Making a bootstrap see the offset charge of two capacitively coupled Josephson junctions

Superconducting islands 1 and 2 and the ground, 0, are joined by the junctions 1–0 and 1–2 (area 0.5). A junction of the default area, 1, has capacitance C and Josephson energy 1, in units of e²/2C. A further capacitance C joins each of 1–0 and 2–0. H = 4(n − g)ᵀc⁻¹(n − g) + V, where c is the capacitance matrix in units of C, nⱼ = −i ∂/∂φⱼ counts Cooper pairs, with no cut-off, the offset charges are g = (0.4, 0.5), and
  V = −cos φ₁ − 0.5 cos(φ₁ − φ₂).
Bound the ground energy E₀.

Bounds, including those on the charging energy, ε and the shift, are rounded outwards (lower ones down, upper ones up). Gaps and percentages come from the printed numbers.

Here c = [2.5, −0.5; −0.5, 1.5], so the charging energy at g = 0 is (12n₁² + 8n₁n₂ + 20n₂²)/7. With the offsets it is (300n₁² + 200n₁n₂ + 500n₂² − 340n₁ − 580n₂ + 213)/175. With uⱼ = exp(iφⱼ), n − g has the same commutators as n, so squares alone can't prove more than the ground energy at g = 0. But charges are integers, which makes each of these products P nonnegative:
  n₁(n₁ − 1), n₂(n₂ − 1), (n₁ + n₂)(n₁ + n₂ − 1), (n₁ − n₂)(n₁ − n₂ + 1)

Subtracting
  0.3n₁(n₁ − 1) + 2.3n₂(n₂ − 1)
leaves the charging energy (495n₁² + 400n₁n₂ + 195n₂² − 575n₁ − 355n₂ + 426)/350, which is at least 0.6459 for all real n. Its offset can only raise the energy, so E₀ ≥ 0.6459 + min ε, where ε is the local energy of any exp F under (99n₁² + 80n₁n₂ + 39n₂²)/70 + V. Take
  F = 0.4 cos φ₁ + 0.3 cos(φ₁ − φ₂)
  ∂₁F = −0.4 sin φ₁ − 0.3 sin(φ₁ − φ₂)
  ∂₂F = 0.3 sin(φ₁ − φ₂)
  ε = (−1053 − 3040 cos φ₁ − 708 cos φ₂ + 792 cos 2φ₁ − 1760 cos(φ₁ − φ₂) + 708 cos(2φ₁ − φ₂) + 261 cos(2φ₁ − 2φ₂))/7000
A sum of squares proves ε ≥ −0.74, so E₀ ≥ −0.0941. With more harmonics,
  F = 0.48 cos φ₁ + 0.22 cos φ₂ − 0.02 cos 2φ₁ + 0.47 cos(φ₁ − φ₂) − 0.01 cos(2φ₁ − φ₂) − 0.02 cos(2φ₁ − 2φ₂)
  ε = (−377881 − 398518 cos φ₁ − 96808 cos φ₂ + 67892 cos 2φ₁ + 106664 cos(φ₁ + φ₂) − 202304 cos(φ₁ − φ₂) + 16988 cos 2φ₂ − 38016 cos 3φ₁ − 7040 cos(2φ₁ + φ₂) + 218072 cos(2φ₁ − φ₂) + 20588 cos(φ₁ − 2φ₂) + 1584 cos 4φ₁ − 37352 cos(3φ₁ − φ₂) + 37126 cos(2φ₁ − 2φ₂) + 1264 cos(4φ₁ − φ₂) − 33654 cos(3φ₁ − 2φ₂) + 176 cos(2φ₁ − 3φ₂) + 2163 cos(4φ₁ − 2φ₂) − 21808 cos(3φ₁ − 3φ₂) + 936 cos(4φ₁ − 3φ₂) + 928 cos(4φ₁ − 4φ₂))/1400000
Now ε ≥ −0.58, so E₀ ≥ 0.0659. On the charge states (−1, 1), (0, 0), (0, 1), (1, 0), (1, 1),
  H = [573/175, −0.25, −0.5, 0, 0; −0.25, 213/175, 0, −0.5, 0; −0.5, 0, 0.76, −0.25, −0.5; 0, −0.5, −0.25, 173/175, 0; 0, 0, −0.5, 0, 293/175],
and the vector (0.2, 0.43, 1, 0.68, 0.37) gives E₀ ≤ 0.306.

Level L imposes ⟨O†O⟩ ≥ 0 on products of up to L of V's exponentials, or up to L − 1 and one charge, and ⟨O†PO⟩ ≥ 0 on products of up to L − 1. The duals are checked exactly. The gap is the distance to the best upper bound, relative to the shift E₀(g) − E₀(0) ≈ 0.553.

L | free moments | lower bound without P | with P | gap | seconds
1 | 15 | −0.45 | 0.007 | 0.45 | 0.03
2 | 67 | −0.304 | 0.231 | 0.048 | 0.1
3 | 167 | −0.2962 | 0.2535 | 0.0078 | 2
4 | 315 | −0.2958 | 0.2566 | 0.0022 | 18

A trial state with all |nⱼ| ≤ 15 gives E₀ ≤ 0.2578. At g = 0, the last bound without P and a similar trial state put E₀(0) in [−0.2958, −0.2957], so the shift lies in [0.5523, 0.5536]. At level 2 the heaviest term with P is about 1.6 O†PO, with P = n₂(n₂ − 1) and O ≈ 1 − 0.1u₁ + 0.2u₁⁻¹, rounded to tenths and without any smaller terms.

kept at level 3 (selected cases) | lower bound | part of the full gain
no P | −0.2962 | 0%
only ⟨P⟩ ≥ 0 | 0.1756 | 85.8%
⟨O†PO⟩ with up to one exponential | 0.2419 | 97.9%
only single islands' P | 0.2497 | 99.3%
only P = n₁(n₁ − 1) | −0.1922 | 18.9%
only P = n₂(n₂ − 1) | 0.2154 | 93.1%
only P = (n₁ + n₂)(n₁ + n₂ − 1) | −0.2882 | 1.5%
everything | 0.2535 | 100%

The last optimum without P has ⟨n⟩ = g, and its least ⟨P⟩ is ⟨n₂(n₂ − 1)⟩ = −0.24, which no integer charge allows.

As the first offset varies:

g₁ | E₀, from level 3 and a trial state
0 | [0.2443, 0.2472]
0.1 | [0.2437, 0.2469]
0.2 | [0.2446, 0.2479]
0.3 | [0.2486, 0.2521]